Raising a lower bound a few operators at a time: the valence electrons of CrH₂⁺ with its Cr–H3 bond stretched to 2.75 Å

CrH₂⁺, bent to 120°, with its Cr–H3 bond stretched from 1.65 to 2.75 Å. It lies in the xy plane. Bond lengths in Å: Cr–H2 1.65. We keep 7 electrons in 8 atom-centred combinations of ROHF/def2-SVP orbitals of the doublet, and freeze the other 18. They are 1 = dyz(Cr), 2 = sd(Cr→H2), 3 = s(H2), 4 = sd(Cr→H3), 5 = s(H3), 6 = d(Cr), 7 = dxz(Cr), 8 = d′(Cr).

Let a_p and b_p remove an up and a down electron from orbital p, and E_pq = a_p†a_q + b_p†b_q. Then H = Σ h_pq E_pq + ½ Σ (pq|rs) (E_pq E_rs − δ_qr E_ps) is defined by these rounded integrals, with h_pq = h_qp and (pq|rs) = (qp|rs) = (rs|pq). Any others are set to zero. That can drop small repulsion integrals, apart from their mean field, which we add to h. With that and the rounding, this H is only a model of the active space. Energies are in millihartree.
h11 = −3911, h22 = −3346, h33 = −2492, h44 = −2868, h55 = −1811, h66 = −3919, h77 = −3793, h88 = −3672, h17 = 13, h23 = −113, h24 = 709, h25 = −33, h26 = 7, h28 = 271, h34 = −106, h35 = 19, h36 = 4, h38 = −50, h45 = −57, h46 = 41, h48 = 338, h56 = −1, h58 = −63, h68 = 1
(11|11) = 806, (11|22) = 604, (11|33) = 314, (11|44) = 487, (11|55) = 199, (11|66) = 745, (11|77) = 711, (11|88) = 704, (22|22) = 545, (22|33) = 321, (22|44) = 425, (22|55) = 193, (22|66) = 612, (22|77) = 585, (22|88) = 564, (33|33) = 691, (33|44) = 262, (33|55) = 144, (33|66) = 313, (33|77) = 312, (33|88) = 306, (44|44) = 386, (44|55) = 217, (44|66) = 494, (44|77) = 471, (44|88) = 462, (55|55) = 624, (55|66) = 196, (55|77) = 193, (55|88) = 196, (66|66) = 824, (66|77) = 738, (66|88) = 684, (77|77) = 738, (77|88) = 651, (88|88) = 677
(12|12) = 21, (14|14) = 18, (16|16) = 34, (17|17) = 30, (18|18) = 16, (23|23) = 14, (24|24) = 70, (26|26) = 21, (27|27) = 21, (28|28) = 27, (45|45) = 7, (46|46) = 14, (47|47) = 14, (48|48) = 28, (67|67) = 20, (68|68) = 31, (78|78) = 31
(11|23) = −17, (11|24) = −164, (11|26) = −7, (11|28) = −71, (11|34) = 18, (11|38) = 14, (11|46) = −8, (11|48) = −80, (11|58) = 19, (11|68) = −10, (22|17) = −11, (22|23) = −10, (22|24) = −136, (22|28) = −53, (22|34) = 13, (22|38) = 9, (22|46) = −12, (22|48) = −54, (22|58) = 13, (22|68) = 10, (33|17) = −10, (33|23) = 31, (33|24) = −38, (33|28) = −16, (33|35) = 7, (33|48) = −15, (33|68) = 8, (44|23) = −9, (44|24) = −87, (44|28) = −29, (44|34) = 9, (44|38) = 6, (44|48) = −46, (44|58) = 8, (55|23) = −7, (55|48) = −10, (66|17) = 9, (66|23) = −18, (66|24) = −175, (66|28) = −56, (66|34) = 19, (66|38) = 14, (66|45) = −6, (66|46) = −11, (66|48) = −81, (66|58) = 18, (77|23) = −15, (77|24) = −158, (77|28) = −57, (77|34) = 17, (77|38) = 14, (77|46) = −13, (77|48) = −65, (77|58) = 16, (77|68) = −10, (88|23) = −14, (88|24) = −145, (88|26) = −10, (88|28) = −64, (88|34) = 16, (88|38) = 12, (88|46) = −6, (88|48) = −76, (88|58) = 17
(12|14) = −10, (12|78) = −11, (14|78) = 8, (16|27) = 10, (16|47) = −8, (16|78) = 7, (17|28) = 7, (17|46) = 6, (24|28) = 20, (24|34) = −8, (24|48) = 25, (24|58) = −6, (24|68) = −6, (26|46) = −8, (26|48) = 7, (26|68) = −6, (27|47) = −8

E₀ is the lowest energy of this finite-basis H for 7 electrons with total spin 1/2. ⟨H⟩ is linear in the moments γ_pq = ⟨E_pq⟩ and Γ(pq|rs) = ⟨E_pq E_rs⟩ − δ_qr γ_ps, the spin-free one- and two-electron reduced density matrices (RDMs). As H is real, we can take the state to be real, with γ_pq = γ_qp and Γ(pq|rs) = Γ(rs|pq) = Γ(qp|sr). Minimizing ⟨H⟩ over all values of the moments that meet a chosen set of necessary conditions is a semidefinite program, and gives a lower bound (the variational 2-RDM method, or bootstrap).

Our operators are the excitations E_pq, the triplet excitations M_pq = √6 b_p†a_q, the singlet pairs S_pq = b_q a_p + b_p a_q, the triplet pairs T_pq = √6 a_q a_p, the hole pairs S† and T†, and c_p = √2 a_p and c†. The square roots only clear fractions. Averaging a state over all directions of its spin leaves γ and Γ unchanged, so we always do so, for trial states too. Then γ and Γ determine the averages of our operators' products. Normal ordering gives
⟨E_pq†E_rs⟩ = δ_pr γ_qs + Γ(qp|rs)
⟨M_pq†M_rs⟩ = 3δ_pr γ_qs − Γ(qp|rs) − 2Γ(qs|rp)
⟨S_pq†S_rs⟩ = Γ(pr|qs) + Γ(ps|qr)
⟨T_pq†T_rs⟩ = Γ(pr|qs) − Γ(ps|qr)
For holes, add 2δ_pq w_rs + 2δ_rs w_pq − δ_ps w_rq − δ_rq w_ps to each Γ(pq|rs), where w = δ − γ.

The N-representability conditions that we impose are:
- Sum rules, two for the number of electrons and one for the total spin: Σ γ_pp = 7, Σ_r Γ(pq|rr) = 6γ_pq and Σ Γ(pq|qp) = −12.
- Box bounds: 0 ≤ γ_pp ≤ 2, 0 ≤ Γ(pp|qq) ≤ 4, and any other γ is within ±1 and Γ within ±2.
- ⟨A†A⟩ ≥ 0 for each single operator A above.
- The square O†O has ⟨O†O⟩ ≥ 0 for every real combination O of the operators in a chosen basis, so that their moment matrix ⟨A†B⟩ is positive semidefinite. It has a block for each type of operator, and the constant 1 counts as type E. Complete blocks give the P (S, T), Q (S†, T†) and G (E, M) conditions.

This H is small enough to diagonalize, so we do that first. To make a trial state, we take the main kets of the exact lowest state, and optimize and round their amplitudes. This trial state, which we don't normalize, gives an upper bound. In its kets, pq creates the singlet pair a_p†b_q† + a_q†b_p†, pp creates a_p†b_p†, and a lone p creates a_p†.
ψ = 10|23 58 77 1⟩ + 9|33 58 77 1⟩ + 5|22 58 77 1⟩ − 5|23 58 66 1⟩ − 5|33 58 66 1⟩ + 4|18 23 77 5⟩ + 4|18 33 77 5⟩ − 4|23 45 77 1⟩ + 4|23 56 77 1⟩ + 4|33 56 77 1⟩ − 3|22 58 66 1⟩ − 3|33 45 77 1⟩ − 2|14 23 77 5⟩ + 2|16 23 77 5⟩ + 2|16 33 77 5⟩ + 2|18 22 77 5⟩ − 2|18 23 66 5⟩ − 2|18 33 66 5⟩ − 2|22 45 77 1⟩ + 2|22 56 77 1⟩ − 2|23 56 88 1⟩ + 2|23 57 88 6⟩ − 2|33 56 88 1⟩ + 2|33 57 88 6⟩ + |11 23 45 7⟩ − |11 23 58 7⟩ − |11 33 58 7⟩ − |14 22 77 5⟩ − |14 33 77 5⟩ + |16 22 77 5⟩ − |16 23 88 5⟩ − |16 33 88 5⟩ − |18 22 66 5⟩ − |22 56 88 1⟩ + |22 57 88 6⟩ − |23 44 77 1⟩ + |23 45 66 1⟩ + |23 48 77 1⟩ − |23 55 77 1⟩ + |33 45 66 1⟩ + |33 48 77 1⟩
Its energy is U ≈ −14004.700. The orbitals hold 0.98, 0.81, 1.19, 0.11, 0.99, 0.48, 1.58 and 0.86 electrons. By the gap we mean U minus the lower bound, and by a gain or loss a rise or fall of the lower bound. We also solve with complete blocks beforehand, and use that bound and E₀ to judge our progress and decide when to stop.

We start from 21 operators, and add 32 by a quick search that, after each solve, takes the candidate with the highest estimated gain per operator. That gives this basis:
Block E: 1, E11, E16, E17, E21, E22, E23, E24, E27, E28, E32, E33, E41, E42, E43, E44, E47, E48, E55, E61, E64, E66, E78, E82, E83, E85, E87, E88
Block M: M22, M28, M82, M88
Block S: S11, S22, S24, S28, S44, S66, S77, S88
Block S†: S22†, S28†, S88†
Block T: T28, T46
Block T†: T28†
Block c: all but c1, c6 and c7
Block c†: c2†, c8†
The bound is then −14871.

At each step we look for single operators or small groups that would rule out the current minimizer, and shortlist them, mainly by cheap estimates that use ψ. We try each candidate by solving again, and keep the one that raises the bound most per operator. Those that we show or work through are picked afterwards: the winner, and a sample that favours large gains and violations. Choices are made before rounding, and ties or very near ties are broken arbitrarily. Gains, losses and computed bounds follow from the rounded gaps, so a very small gain or loss shows as zero. Moments, matrix entries, weights and other diagnostics are each rounded from unrounded values, so they can disagree in the last digits, or show as zero when small. Numbers are computed in floating point unless they are called proved. Proved bounds are rounded outwards, and the windows between them come from the printed numbers. By the minimizer we mean the optimal moments, taken near their analytic centre if they aren't unique.

In tables, O combines the new operators, and perhaps some already in the basis, so that its square has a negative average at the minimizer.

Steps 1 to 12, showing only what we keep:
step | gap | add | O | ⟨O†O⟩ | in ψ | gain
1 | 866 | E86 | E86 − 0.6 E11 + 0.6 E88 | −4.9 | 0.33 | 178
2 | 688 | E62 | E62 + 0.8 E66 − 0.6 E11 | −6.2 | 1.1 | 128
3 | 560 | E26 | E26 − E86 | −3.8 | 0.56 | 40
4 | 520 | E46 | E17 + E46 | −2.8 | 1.3 | 33
5 | 487 | E45, E54 | E45 + E54 − 0.8 E66 | −9.4 | 1.8 | 61
6 | 426 | E84 | E84 − 0.8 E82 − 0.8 E85 − 0.7 E88 + 0.6 E33 | −1.9 | 1.3 | 40
7 | 386 | E53 | E53 + 0.7 E33 − 0.7 E55 | −5.5 | 0.78 | 31
8 | 355 | M33 | M22 + M33 + 0.9 M88 | −7.3 | 1.8 | 24
9 | 331 | E34 | E34 + E84 + 0.9 E48 + 0.8 E43 | −1.6 | 1.6 | 13
10 | 318 | M44 | M44 + 0.7 M22 + 0.7 M33 | −3.8 | 0.31 | 14
11 | 304 | E38 | E28 + E38 | −1.6 | 0.07 | 12
12 | 291.7 | S23†, S33† | S33† + 0.8 S22† + 0.6 S23† | −1.9 | 0.54 | 24.3

The dual solution is a certificate: it writes ⟨H⟩ as the bound plus nonnegative terms, such as weighted squares. A term's slack is its value in ψ, so the slacks add up to the gap and show where the bound, or ψ, falls short. In a tight certificate, an operator's square can therefore have a large weight only if the operator nearly annihilates ψ. A certificate's split into squares isn't unique, so squares that we quote in different places can come from different splits.

Step 13. The gap is 267.4. We try 30 candidates, and show 13.
Terms with most slack, taking at most one from each block: the square of E33 + 0.73 E55 + 0.33 E24 − 1.63 + … with weight 137 has 32; the square of c2 − 0.84 c3 + 0.76 c4 − 0.6 c5 + … with weight 51 has 23.
(a) The minimizer has Γ(23|58) = −0.95 (−0.06 in ψ; coefficient 0 in ⟨H⟩) and Γ(33|58) = 0.26 (−0.07 in ψ; coefficient 0 in ⟨H⟩). For A = E33, B = E32, C = E58 and D = E22,
⟨A†A⟩ = γ33 + Γ(33|33) = 1.32
⟨A†B⟩ = γ23 + Γ(23|33) = 1.20, ⟨B†B⟩ = γ22 + Γ(23|32) = 1.54
⟨A†C⟩ = Γ(33|58) = 0.26, ⟨B†C⟩ = Γ(23|58) = −0.95, ⟨C†C⟩ = γ88 + Γ(58|85) = 1.36
⟨A†D⟩ = Γ(22|33) = 0.71, ⟨B†D⟩ = Γ(22|23) = 0.39, ⟨C†D⟩ = Γ(22|58) = −0.54, ⟨D†D⟩ = γ22 + Γ(22|22) = 1.06
So O = A − 0.9B − 0.8C − 0.6D has ⟨O†O⟩ = −1.1, against 1.0 in ψ.
Adding E58 gains 10.2.
(b) The minimizer has Γ(23|35) = 1.19 (0.00 in ψ; coefficient 0 in ⟨H⟩) and Γ(33|35) = −0.65 (0.00 in ψ; coefficient 14 in ⟨H⟩). For A = E32, B = E33 and C = E35,
⟨A†A⟩ = γ22 + Γ(23|32) = 1.54
⟨A†B⟩ = γ23 + Γ(23|33) = 1.20, ⟨B†B⟩ = γ33 + Γ(33|33) = 1.32
⟨A†C⟩ = γ25 + Γ(23|35) = 1.53, ⟨B†C⟩ = γ35 + Γ(33|35) = −0.61, ⟨C†C⟩ = γ55 + Γ(35|53) = 1.91
So O = A − 0.8B − 0.8C has ⟨O†O⟩ = −1.5, against 0.45 in ψ.
Adding E35 gains 8.0.
Gains from other candidates: E14 → 1.8; M35 → 4.5; M35 and M58 → 9.1; M53 → 3.2; M55 → 6.9; M58 → 3.0; S23 → 1.9; S46 → 3.6; S48 → 5.1; S25† → 1.4; S35† → 4.0.
We keep E58, which moves an electron from d′(Cr) to s(H3). The operator E58 + 3.2 E54 takes an electron from the combination of orbitals φ8 + 3.2φ4 (where φ_p is orbital p), which holds only 0.03 electrons. So its square averages to only 0.29 in ψ, against 1.3 for E58 alone. The new certificate has E58 in the square of E33 − 0.78 E58 + 0.29 E24 − 1.8 + …, with weight 7.3, and its cross terms with E58 supply −3.3 of the coefficient −12 of Γ(24|85) in ⟨H⟩.

Step 14. The gap is 257.2. We try 31 candidates, and show 7.
The off-diagonal moments that lower the minimizer's energy most, relative to ψ, are γ28 = −0.14 (0.00 in ψ; coefficient 542 in ⟨H⟩), γ34 = 0.20 (0.00 in ψ; coefficient −212 in ⟨H⟩), γ45 = 0.42 (0.09 in ψ; coefficient −114 in ⟨H⟩) and Γ(48|77) = −0.19 (−0.45 in ψ; coefficient −130 in ⟨H⟩).
Gains from some candidates: E35 → 7.8; M32 → 2.1; M55 → 7.6; M85 → 1.6; S48 → 5.2; S55 → 6.7; S25† → 1.2.
A larger group can help where its members can't. So when progress is slow, we may also add many of a block's operators at once, and repeatedly drop those that the certificate needs least. Of the groups along the way that are small enough for one step (never over 14) and keep over 15% of the gain that the pruning starts with, we take the one that gains most per operator. Blocks that are hardly violated or lack fewer than four operators are left out. A dash means that the operators added gain too little to be worth pruning, or that pruning left no such group.
block | lowest eigenvalue if complete | missing operators | gain from all | group left by pruning | its gain | per operator
E | −1.3 | 26 | 28.5 | E68, E71, E77 | 8.9 | 3.0
M | −8.1 | 58 | 76.5 | M42, M43, M45, M54, M55 | 15.7 | 3.1
S | −2.9 | 28 | 30.9 | S46, S48 | 8.3 | 4.2
S† | −2.0 | 31 | 16.2 | – | – | –
T | −1.6 | 26 | 7.1 | – | – | –
T† | −2.8 | 27 | 1.3 | – | – | –
We keep E35, which moves an electron from s(H3) to s(H2).

Step 15. The gap is 249.4. We try 48 candidates, and show 9.
Slack in each block or other part of the certificate, leaving out any that rounds to zero: single operators 20, E 180, M 4, S 23, S† 1, c 21.
(a) The minimizer has Γ(58|58) = 0.75 (0.00 in ψ; coefficient 0 in ⟨H⟩), Γ(55|55) = 0.03 and Γ(88|88) = 0.10. For O = S55 − S88,
⟨O†O⟩ = 2Γ(55|55) + 2Γ(88|88) − 4Γ(58|58) = 0.06 + 0.20 − 3.00 = −2.74, against 0.24 in ψ.
Adding S55 gains 6.7.
(b) The minimizer has Γ(35|85) = −1.00 (0.00 in ψ; coefficient 0 in ⟨H⟩), γ55 = 0.98, γ88 = 0.74, Γ(33|55) = 1.01, Γ(35|53) = 0.92, Γ(55|88) = 0.72 and Γ(58|85) = 0.72. For O = M35 − M58,
⟨O†O⟩ = [3γ55 − 2Γ(33|55) − Γ(35|53)] + [3γ88 − 2Γ(55|88) − Γ(58|85)] + 6Γ(35|85) = 0.00 + 0.06 − 6.00 = −5.94, against 1.6 in ψ.
Adding M35 and M58 gains 5.7, and separately they gain 1.5 and 5.2.
Gains from other candidates: M55 → 5.3; M64 → 1.4; S48 → 5.2; S38†, S55† and S58† → 1.4; S55† → 0.5; T38 → 0.8; T35† and T58† → 0.7.
We keep S55, which takes a singlet pair from s(H3). The new certificate has S55 in the square of S55 + 0.39 S44 − 0.06 S88, with weight 8.7.

Step 16. The gap is 242.7. We try 48 candidates, and show 10.
(a) The minimizer has Γ(68|86) = −0.70 (−0.21 in ψ; coefficient 31 in ⟨H⟩), Γ(58|86) = −0.45 (0.00 in ψ; coefficient 0 in ⟨H⟩), Γ(38|85) = 0.66 (0.00 in ψ; coefficient 0 in ⟨H⟩), γ88 = 0.70, Γ(38|83) = −0.05, Γ(38|86) = 0.17 and Γ(58|85) = 0.70. For O = E68 − 0.5 E38 + 0.5 E58,
⟨O†O⟩ = [γ88 + Γ(68|86)] + 0.25[γ88 + Γ(38|83)] + 0.25[γ88 + Γ(58|85)] − Γ(38|86) + Γ(58|86) − 0.5Γ(38|85) = 0.00 + 0.16 + 0.35 − 0.17 − 0.45 − 0.33 = −0.44, against 1.1 in ψ.
Adding E68 gains 5.2.
(b) The minimizer has Γ(28|58) = −0.47 (0.00 in ψ; coefficient 0 in ⟨H⟩) and Γ(58|88) = −0.39 (0.00 in ψ; coefficient 34 in ⟨H⟩). For A = M58, B = M82 and C = M88,
⟨A†A⟩ = 3γ88 − 2Γ(55|88) − Γ(58|85) = 0
⟨A†B⟩ = −3Γ(28|58) = 1.40, ⟨B†B⟩ = 3γ22 − 2Γ(22|88) − Γ(28|82) = 1.67
⟨A†C⟩ = −3Γ(58|88) = 1.17, ⟨B†C⟩ = 3γ28 − 3Γ(28|88) = −0.68, ⟨C†C⟩ = 3γ88 − 3Γ(88|88) = 1.78
So O = A − 0.6B − 0.5C has ⟨O†O⟩ = −2.2, against 1.5 in ψ.
Adding M58 gains 5.0.
(c) The minimizer has Γ(28|44) = −0.40 (0.00 in ψ; coefficient −58 in ⟨H⟩), Γ(24|42) = −0.32 (−0.05 in ψ; coefficient 70 in ⟨H⟩), Γ(22|44) = 0.37, Γ(24|48) = 0.07, Γ(44|88) = 0.18 and Γ(48|84) = −0.18. For O = S48 + 0.9 S24,
⟨O†O⟩ = [Γ(44|88) + Γ(48|84)] + 0.81[Γ(22|44) + Γ(24|42)] + 1.8[Γ(24|48) + Γ(28|44)] = 0.00 + 0.04 − 0.59 = −0.55, against 0.053 in ψ.
Adding S48 gains 4.8.
Gains from other candidates: M34, M38 and M58 → 6.3; M35, M53 and M85 → 3.1; M55 → 4.6; M84 → 1.2; S33 → 0.3; T35†, T45† and T58† → 1.0; T35† and T58† → 0.5.
We keep E68, which moves an electron from d′(Cr) to d(Cr).

Step 17. The gap is 237.5. We try 48 candidates, and show 9.
(a) The minimizer has Γ(28|58) = −0.48 (0.00 in ψ; coefficient 0 in ⟨H⟩) and Γ(58|88) = −0.42 (0.00 in ψ; coefficient 34 in ⟨H⟩). For A = M58, B = M82 and C = M88,
⟨A†A⟩ = 3γ88 − 2Γ(55|88) − Γ(58|85) = 0.00
⟨A†B⟩ = −3Γ(28|58) = 1.45, ⟨B†B⟩ = 3γ22 − 2Γ(22|88) − Γ(28|82) = 1.51
⟨A†C⟩ = −3Γ(58|88) = 1.27, ⟨B†C⟩ = 3γ28 − 3Γ(28|88) = −0.67, ⟨C†C⟩ = 3γ88 − 3Γ(88|88) = 2.12
So O = A − 0.6B − 0.5C has ⟨O†O⟩ = −2.3, against 1.5 in ψ.
Adding M58 gains 4.9.
(b) The minimizer has Γ(35|53) = 0.93 (−0.59 in ψ; coefficient 0 in ⟨H⟩). For A = M55, B = M33 and C = M88,
⟨A†A⟩ = 3γ55 − 3Γ(55|55) = 2.82
⟨A†B⟩ = −Γ(33|55) − 2Γ(35|53) = −2.89, ⟨B†B⟩ = 3γ33 − 3Γ(33|33) = 2.33
⟨A†C⟩ = −Γ(55|88) − 2Γ(58|85) = −2.37, ⟨B†C⟩ = −Γ(33|88) − 2Γ(38|83) = −0.60, ⟨C†C⟩ = 3γ88 − 3Γ(88|88) = 2.12
So O = A + 0.9B + 0.8C has ⟨O†O⟩ = −3.8, against 3.2 in ψ.
Adding M55 gains 5.1.
Gains from other candidates: E71 → 4.4; M34, M38 and M58 → 7.1; M64 → 1.5; S33, S38 and S58 → 2.5; S48 → 4.1; T35 and T58 → 0.9; T35†, T45† and T58† → 1.2.
We keep M55, which flips the spin in s(H3). The new certificate has M55 in the square of M44 + 0.8 M55 + 0.72 M88 + 0.34 M33 + …, with weight 2.4.

Step 18. The gap is 232.4. We try 48 candidates, and show 10.
add | O | ⟨O†O⟩ | in ψ | gain
E71 | E71 + 0.7 E82 + 0.6 E17 − 0.6 E83 | −0.44 | 0.53 | 4.0
M23, M77 | M23 + 0.8 M77 + 0.7 M33 + 0.5 M55 | −2.2 | 0.87 | 0.0
M38, M58 | M58 + 0.7 M38 − 0.6 M82 | −2.3 | 1.4 | 3.6
M38, M58, M64 | M58 + 0.7 M38 − 0.6 M82 − 0.3 M64 | −2.6 | 1.5 | 3.8
M58 | M58 − 0.6 M82 − 0.4 M88 | −1.5 | 1.3 | 2.2
M64 | M44 − 0.9 M64 | −0.70 | 0.56 | 0.7
S25 | S25 + S88 | −1.5 | 0.63 | 2.0
S38 | S55 + 0.9 S88 + 0.8 S38 + 0.6 S44 | −0.71 | 0.54 | 0.9
S46 | S46 + 0.9 S44 | −0.71 | 0.015 | 3.7
S48 | S48 + 0.8 S24 + 0.5 S44 | −0.67 | 0.037 | 4.1
We keep S48, which takes a singlet pair from sd(Cr→H3) and d′(Cr). Since S48 takes an electron from the nearly empty sd(Cr→H3), it nearly annihilates ψ, and its square averages to only 0.015 there. The new certificate has S48 in the square of S48 + 0.73 S24 − 0.27 S28 + 0.26 S44 + …, with weight 12, and its cross terms with S48 supply 17 of the coefficient 50 of Γ(24|48) in ⟨H⟩.

Step 19. The gap is 228.3. We try 48 candidates, and show 11.
(a) The minimizer has Γ(48|85) = −0.34 (0.06 in ψ; coefficient 0 in ⟨H⟩) and Γ(38|85) = 0.61 (0.00 in ψ; coefficient 0 in ⟨H⟩). For A = T58, B = T48 and C = T38,
⟨A†A⟩ = Γ(55|88) − Γ(58|85) = 0.28
⟨A†B⟩ = Γ(45|88) − Γ(48|85) = 0.63, ⟨B†B⟩ = Γ(44|88) − Γ(48|84) = 0.45
⟨A†C⟩ = Γ(35|88) − Γ(38|85) = −0.48, ⟨B†C⟩ = Γ(34|88) − Γ(38|84) = 0.19, ⟨C†C⟩ = Γ(33|88) − Γ(38|83) = 0.98
So O = A − 0.8B + 0.4C has ⟨O†O⟩ = −0.79, against 0.66 in ψ.
Adding T38, T48 and T58 gains 1.2, and separately they gain 0.0, 0.0 and 0.0.
(b) The minimizer has Γ(17|83) = 0.36 (0.00 in ψ; coefficient 0 in ⟨H⟩) and Γ(17|82) = −0.24 (0.00 in ψ; coefficient 14 in ⟨H⟩). For A = E71, B = E82, C = E17 and D = E83,
⟨A†A⟩ = γ11 + Γ(17|71) = 0.20
⟨A†B⟩ = Γ(17|82) = −0.24, ⟨B†B⟩ = γ22 + Γ(28|82) = 0.52
⟨A†C⟩ = Γ(17|17) = −0.01, ⟨B†C⟩ = Γ(17|28) = −0.23, ⟨C†C⟩ = γ77 + Γ(17|71) = 0.32
⟨A†D⟩ = Γ(17|83) = 0.36, ⟨B†D⟩ = γ23 + Γ(28|83) = 0.30, ⟨C†D⟩ = Γ(17|38) = 0.18, ⟨D†D⟩ = γ33 + Γ(38|83) = 0.92
So O = A + 0.8B + 0.6C − 0.6D has ⟨O†O⟩ = −0.49, against 0.54 in ψ.
Adding E71 gains 4.7.
Gains from other candidates: E52 → 0.0; M11 → 0.0; M38 and M58 → 1.9; M38, M58 and M83 → 2.8; M66 → 0.0; M83 → 1.3; S25 → 1.7; S38 → 1.0; S38†, S45† and S58† → 0.2.
We keep E71, which moves an electron from dyz(Cr) to dxz(Cr). The new certificate has E71 in the square of E71 + 0.6 E17 + 0.42 E66 + 0.33 E64 + …, with weight 16, and its cross terms with E71 supply 11 of the coefficient 12 of Γ(17|64) in ⟨H⟩.

Step 20. The gap is 223.6. We try 49 candidates, and show 7.
add | O | ⟨O†O⟩ | in ψ | gain
E14 | E14 + 0.9 E78 | −0.41 | 0.21 | 1.8
M11, M23, M66, M77 | M23 + M33 + 0.5 M77 + 0.4 M11 + 0.4 M66 | −3.5 | 0.66 | 18.5
M45, M64 | M44 − 0.7 M45 − 0.7 M64 | −1.6 | 1.5 | 1.5
M84 | M22 + M33 + 0.8 M84 − 0.5 M55 | −0.54 | 0.46 | 0.9
S25 | S25 + 0.8 S88 − 0.7 S55 | −1.5 | 0.56 | 1.1
S45 | S88 + 0.6 S45 | −0.42 | 0.28 | 1.8
S46 | S46 + 0.8 S44 | −0.57 | 0.014 | 3.0
We keep M11, M23, M66 and M77.

Step 21. The gap is 205.1. We try 48 candidates, and show 10.
(a) The minimizer has Γ(37|73) = 0.17 (−0.93 in ψ; coefficient 0 in ⟨H⟩) and Γ(23|77) = 0.83 (1.42 in ψ; coefficient −30 in ⟨H⟩). For A = M32, B = M33, C = M77 and D = M66,
⟨A†A⟩ = 3γ22 − 2Γ(22|33) − Γ(23|32) = 0.49
⟨A†B⟩ = 3γ23 − 3Γ(23|33) = 0.97, ⟨B†B⟩ = 3γ33 − 3Γ(33|33) = 2.32
⟨A†C⟩ = −Γ(23|77) − 2Γ(27|73) = 0.39, ⟨B†C⟩ = −Γ(33|77) − 2Γ(37|73) = −1.47, ⟨C†C⟩ = 3γ77 − 3Γ(77|77) = 2.12
⟨A†D⟩ = −Γ(23|66) − 2Γ(26|63) = −0.74, ⟨B†D⟩ = −Γ(33|66) − 2Γ(36|63) = 0.23, ⟨C†D⟩ = −Γ(66|77) − 2Γ(67|76) = 0.61, ⟨D†D⟩ = 3γ66 − 3Γ(66|66) = 2.08
So O = A − 0.6B − 0.6C + 0.4D has ⟨O†O⟩ = −1.3, against 0.17 in ψ.
Adding M32 gains 4.3.
(b) The minimizer has Γ(26|64) = 0.71 (0.00 in ψ; coefficient −16 in ⟨H⟩), Γ(22|66) = 0.64, Γ(24|66) = 0.03, Γ(26|62) = −0.07, Γ(44|66) = 0.24 and Γ(46|64) = 0.20. For O = T46 + 0.6 T26,
⟨O†O⟩ = [Γ(44|66) − Γ(46|64)] + 0.36[Γ(22|66) − Γ(26|62)] + 1.2[Γ(24|66) − Γ(26|64)] = 0.04 + 0.26 − 0.82 = −0.52, against 0.23 in ψ.
Adding T26 gains 1.5.
Gains from other candidates: E14 → 0.5; E25 → 0.1; E74 → 2.1; M24 → 3.4; M42 → 1.2; M83 → 0.8; S45 → 1.8; S46 → 4.2.
We keep M32, which moves an electron from sd(Cr→H2) to s(H2) and flips its spin.

Step 22. The gap is 200.8. We try 48 candidates, and show 10.
(a) The minimizer has Γ(44|46) = −0.40 (0.00 in ψ; coefficient 0 in ⟨H⟩), Γ(46|66) = 0.17 (0.00 in ψ; coefficient −22 in ⟨H⟩), Γ(44|44) = 0.24, Γ(44|66) = 0.23, Γ(46|46) = 0.04, Γ(46|64) = 0.18 and Γ(66|66) = 0.02. For O = S46 + 0.9 S44 − 0.7 S66,
⟨O†O⟩ = [Γ(44|66) + Γ(46|64)] + 1.62Γ(44|44) + 0.98Γ(66|66) + 3.6Γ(44|46) − 2.8Γ(46|66) − 2.52Γ(46|46) = 0.41 + 0.39 + 0.02 − 1.44 − 0.48 − 0.10 = −1.20, against 0.34 in ψ.
Adding S46 gains 4.3.
(b) The minimizer has Γ(26|64) = 0.64 (0.00 in ψ; coefficient −16 in ⟨H⟩), Γ(22|66) = 0.67, Γ(24|66) = 0.04 and Γ(26|62) = −0.21. For O = T46 + 0.5 T26,
⟨O†O⟩ = [Γ(44|66) − Γ(46|64)] + 0.25[Γ(22|66) − Γ(26|62)] + [Γ(24|66) − Γ(26|64)] = 0.05 + 0.22 − 0.60 = −0.33, against 0.17 in ψ.
Adding T26 gains 1.2.
(c) The minimizer has Γ(33|33) = 0.31 (0.54 in ψ) and Γ(23|33) = 0.43 (0.58 in ψ; coefficient 62 in ⟨H⟩). For A = S33†, B = S23† and C = S24†,
⟨A†A⟩ = 4 − 4γ33 + 2Γ(33|33) = 0.30
⟨A†B⟩ = −2γ23 + 2Γ(23|33) = −0.64, ⟨B†B⟩ = 2 − γ22 − γ33 + Γ(22|33) + Γ(23|32) = 1.40
⟨A†C⟩ = 2Γ(23|43) = 0.25, ⟨B†C⟩ = −γ34 + Γ(22|34) + Γ(23|42) = 0.05, ⟨C†C⟩ = 2 − γ22 − γ44 + Γ(22|44) + Γ(24|42) = 0.89
So O = A + 0.5B − 0.3C has ⟨O†O⟩ = −0.075, against 0.12 in ψ.
Adding S24† gains 0.5.
Gains from other candidates: E12 and E14 → 6.5; E74 → 1.2; M24 → 3.8; M64 → 1.1; M84 → 0.9; S25 → 1.7; S12†, S27† and S47† → 0.2.
We keep S46, which takes a singlet pair from sd(Cr→H3) and d(Cr). Since S46 takes an electron from the nearly empty sd(Cr→H3), it nearly annihilates ψ, and its square averages to only 0.0074 there. The new certificate has S46 in the square of S44 + 0.78 S46 − 0.44 S22 + 0.29 S28 + …, with weight 5.3, and its cross terms with S46 supply 2.3 of the coefficient 14 of Γ(26|84) in ⟨H⟩.

Step 23. The gap is 196.5. We try 48 candidates, and show 12.
(a) The minimizer has Γ(28|58) = −0.36 (0.00 in ψ; coefficient 0 in ⟨H⟩), Γ(22|55) = 0.91, Γ(25|52) = −0.66 and Γ(88|88) = 0.03. For O = S88 + 0.9 S25,
⟨O†O⟩ = 2Γ(88|88) + 0.81[Γ(22|55) + Γ(25|52)] + 3.6Γ(28|58) = 0.06 + 0.20 − 1.30 = −1.04, against 0.56 in ψ.
Adding S25 gains 1.4.
(b) The minimizer has Γ(33|33) = 0.31 (0.54 in ψ) and Γ(23|33) = 0.43 (0.58 in ψ; coefficient 62 in ⟨H⟩). For A = S33†, B = S23† and C = S48†,
⟨A†A⟩ = 4 − 4γ33 + 2Γ(33|33) = 0.31
⟨A†B⟩ = −2γ23 + 2Γ(23|33) = −0.65, ⟨B†B⟩ = 2 − γ22 − γ33 + Γ(22|33) + Γ(23|32) = 1.40
⟨A†C⟩ = 2Γ(34|38) = −0.15, ⟨B†C⟩ = Γ(24|38) + Γ(28|34) = −0.35, ⟨C†C⟩ = 2 − γ44 − γ88 + Γ(44|88) + Γ(48|84) = 1.09
So O = A + 0.5B + 0.3C has ⟨O†O⟩ = −0.087, against 0.11 in ψ.
Adding S48† gains 0.6.
(c) The minimizer has Γ(26|64) = 0.64 (0.00 in ψ; coefficient −16 in ⟨H⟩), Γ(24|64) = 0.17 (0.00 in ψ; coefficient 0 in ⟨H⟩), Γ(44|46) = −0.18 (0.00 in ψ; coefficient 0 in ⟨H⟩), Γ(22|66) = 0.67, Γ(24|66) = −0.02, Γ(26|62) = −0.26, Γ(44|44) = 0.20, Γ(44|66) = 0.28 and Γ(46|64) = 0.26. For O = S26 − 0.9 S46 − 0.8 S44,
⟨O†O⟩ = [Γ(22|66) + Γ(26|62)] + 0.81[Γ(44|66) + Γ(46|64)] + 1.28Γ(44|44) − 1.8[Γ(24|66) + Γ(26|64)] − 3.2Γ(24|64) + 2.88Γ(44|46) = 0.41 + 0.44 + 0.26 − 1.12 − 0.54 − 0.52 = −1.07, against 0.20 in ψ.
Adding S26 gains 5.2.
Gains from other candidates: E12 → 2.6; M24 → 3.0; M58, M83 and M84 → 4.0; M58 and M84 → 3.4; M83 and M85 → 0.4; M85 → 0.2; S45 → 1.9; T26 → 1.1; T26 and T68 → 2.1.
We keep S26, which takes a singlet pair from sd(Cr→H2) and d(Cr). The new certificate has S26 in the square of S26 − 0.91 S46 − 0.38 S48 + 0.37 S66 + …, with weight 6.3, and its cross terms with S26 supply −11 of the coefficient −16 of Γ(26|64) in ⟨H⟩.

With 28 operators added, the bound is −14196.0 and the gap is 191.3. We stop here to keep the program small.

Gains from completing one block: E → 23.4; M → 34.1; S → 13.0; S† → 5.1; T → 3.9; T† → 0.0.
Completing every block, which gives all of P, Q and G, would leave a gap of 106.4. Adding the T1 and T2 conditions as well, ⟨O†O + OO†⟩ ≥ 0 for every cubic O, would leave 54.5.

The sum-of-squares certificate for the conditions that we chose, rounded to rational numbers and verified in exact arithmetic, proves E₀ ≥ −14196.1. These are some of its main squares:
weight | operator | slack
476 | E55 + 0.37 E33 + 0.28 E44 − 1.67 + … | 9
261 | E33 − 0.25 E32 + 0.2 E22 − 1.29 + … | 9
50 | S33† + 0.54 S23† + 0.11 S22† + … | 1
47 | c2 − 0.81 c3 + 0.76 c4 − 0.57 c5 + … | 19
19 | M33 + 0.66 M22 + 0.6 M44 + 0.47 M55 + … | 7
18 | E42 − 0.75 E43 + 0.51 E44 + 0.48 E24 + … | 6
To see why E55 and the constant go together, note that E55|23 58 77 1⟩ = |23 58 77 1⟩. So this ket of ψ is annihilated by E55 − 1. Its square averages to 0.012 in ψ, against 1.0 for E55 alone.

With the trial state, we have proved −14196.1 ≤ E₀ ≤ −14004.7, a window of 191.4. Our earlier diagonalization gave E₀ ≈ −14039.1, so the lower bound is off by 157.0 and the upper by 34.4.